Testing whether energies add for a particle on the 3-sphere

(a) A particle on the unit 3-sphere has H = −∇² + V with V = −6 cos²θ − 4 cos⁴θ (ħ²/2m = 1), where θ is the angle from a pole. E₀ is its lowest energy. The ground state has no node, so work among functions of θ alone. Here ∇²ψ = ψ″ + 2ψ′ cot θ, with weight sin²θ. With c = cos θ ∈ [−1, 1], V = −4c⁴ − 6c². Let e₁ and e₂ be the corresponding energies with V replaced by V₁ = −4c⁴ and by V₂ = −6c². Prove or refute the claim E₀ ≥ e₁ + e₂.
(b) As in (a), with V = −16 cos²θ − 4 cos⁴θ (which becomes −4c⁴ − 16c²) and V₂ = −16c².

Bounds are rounded outwards (lower ones down, upper ones up). Percentages and bounds on e₁ + e₂ come from the rounded numbers as printed.

(a) Adding the two Hamiltonians counts the kinetic energy twice, so the claim is not automatic. For real W(θ), integrating ‖ψ′ + Wψ‖² by parts gives H = A†A + U, with A = d/dθ + W and U = V + div W − W², where div W = W′ + 2W cot θ. As A†A ≥ 0, H ≥ inf U, and a number lies under U if the difference can be written with no negative term.

For V₁. With W = (bc³ + ac) sin θ, U = b²c⁸ + (2ab − b²)c⁶ + (a² − 2ab + 6b − 4)c⁴ + (−a² + 4a − 3b)c² − a, and inf U is largest near a = 0.603 and b = 0.597. For W = (3c³/5 + 3c/5) sin θ,
  div W = 18c⁴/5 + 3c²/5 − 3/5 and W² = −9c⁸/25 − 9c⁶/25 + 9c⁴/25 + 9c²/25
  U = 9c⁸/25 + 9c⁶/25 − 19c⁴/25 + 6c²/25 − 3/5
  U + 28/45 = c²(c² − 2/3)²(9c²/25 + 21/25) + (1/5)(c² − 1/3)² ≥ 0
so e₁ ≥ −28/45 > −0.63.

For V₂. With W = (bc³ + ac) sin θ, U = b²c⁸ + (2ab − b²)c⁶ + (a² − 2ab + 6b)c⁴ + (−a² + 4a − 3b − 6)c² − a, and inf U is largest near a = 1.77 and b = −0.399. For W = (9c/5 − 2c³/5) sin θ,
  div W = −12c⁴/5 + 42c²/5 − 9/5 and W² = −4c⁸/25 + 8c⁶/5 − 117c⁴/25 + 81c²/25
  U = 4c⁸/25 − 8c⁶/5 + 57c⁴/25 − 21c²/25 − 9/5
  U + 19/10 = (c² − 1/4)²[(1 − c²)(34/25 − 4c²/25) + 3/20] + c²/100 + 9/1600 ≥ 0
so e₂ ≥ −19/10 = −1.9.

For V. Take ψ = 1 + 2c², so that ψ′ = −4c sin θ. Averaging over the normalized measure, ⟨cⁿ⁺²⟩/⟨cⁿ⟩ = (n + 1)/(n + 4) and odd moments vanish, so ⟨c²⟩ = 1/4, ⟨c⁴⟩ = 1/8, ⟨c⁶⟩ = 5/64 and ⟨c⁸⟩ = 7/128. Then
  norm = ⟨4c⁴ + 4c² + 1⟩ = 1/2 + 1 + 1 = 5/2
  kinetic = ⟨−16c⁴ + 16c²⟩ = −2 + 4 = 2
  potential = ⟨−16c⁸ − 40c⁶ − 28c⁴ − 6c²⟩ = −7/8 − 25/8 − 7/2 − 3/2 = −9
and E₀ ≤ (2 − 9)/(5/2) = −14/5 = −2.8.

So E₀ ≤ −2.80 < −2.53 ≤ e₁ + e₂, and the claim is false. Numerically (uncertified) e₁ ≈ −0.585, e₂ ≈ −1.834 and E₀ ≈ −2.858, so the sum is off by 6.1% of the zero-point energy (7.14).

(b) For V₁. With W = ac sin θ, U = (a² − 4)c⁴ + (4a − a²)c² − a, and inf U is largest near a = 1.00. For W = c sin θ,
  div W = 4c² − 1 and W² = c² − c⁴
  U = −3c⁴ + 3c² − 1
  U + 1 = 3c² − 3c⁴ = 3c²(1 − c²) ≥ 0
so e₁ ≥ −1.

For V₂. With W = (bc³ + ac) sin θ, U = b²c⁸ + (2ab − b²)c⁶ + (a² − 2ab + 6b)c⁴ + (−a² + 4a − 3b − 16)c² − a, and inf U is largest near a = 4.47 and b = −1.47. For W = (13c/3 − 4c³/3) sin θ,
  div W = −8c⁴ + 64c²/3 − 13/3 and W² = −16c⁸/9 + 40c⁶/3 − 91c⁴/3 + 169c²/9
  U = 16c⁸/9 − 40c⁶/3 + 67c⁴/3 − 121c²/9 − 13/3
  U + 141/20 = (c² − 1/2)²(1 − c²)(88/9 − 16c²/9) + (5/9)(c² − 7/10)² ≥ 0
so e₂ ≥ −141/20 = −7.05.

For V. Take ψ = 1 + 3c² + 8c⁴, so that ψ′ = (−32c³ − 6c) sin θ. Averaging over the normalized measure, ⟨cⁿ⁺²⟩/⟨cⁿ⟩ = (n + 1)/(n + 4) and odd moments vanish, so ⟨c²⟩ = 1/4, ⟨c⁴⟩ = 1/8, ⟨c⁶⟩ = 5/64, ⟨c⁸⟩ = 7/128, ⟨c¹⁰⟩ = 21/512 and ⟨c¹²⟩ = 33/1024. Then
  norm = ⟨64c⁸ + 48c⁶ + 25c⁴ + 6c² + 1⟩ = 7/2 + 15/4 + 25/8 + 3/2 + 1 = 103/8
  kinetic = ⟨−1024c⁸ + 640c⁶ + 348c⁴ + 36c²⟩ = −56 + 50 + 87/2 + 9 = 93/2
  potential = ⟨−256c¹² − 1216c¹⁰ − 868c⁸ − 424c⁶ − 100c⁴ − 16c²⟩ = −33/4 − 399/8 − 1519/32 − 265/8 − 25/2 − 4 = −4967/32
and E₀ ≤ (93/2 − 4967/32)/(103/8) = −3479/412 < −8.44.

So E₀ ≤ −8.44 < −8.05 ≤ e₁ + e₂, and the claim is false. Numerically (uncertified) e₁ ≈ −0.585, e₂ ≈ −6.682 and E₀ ≈ −8.462, so the sum is off by 10% of the zero-point energy (11.5).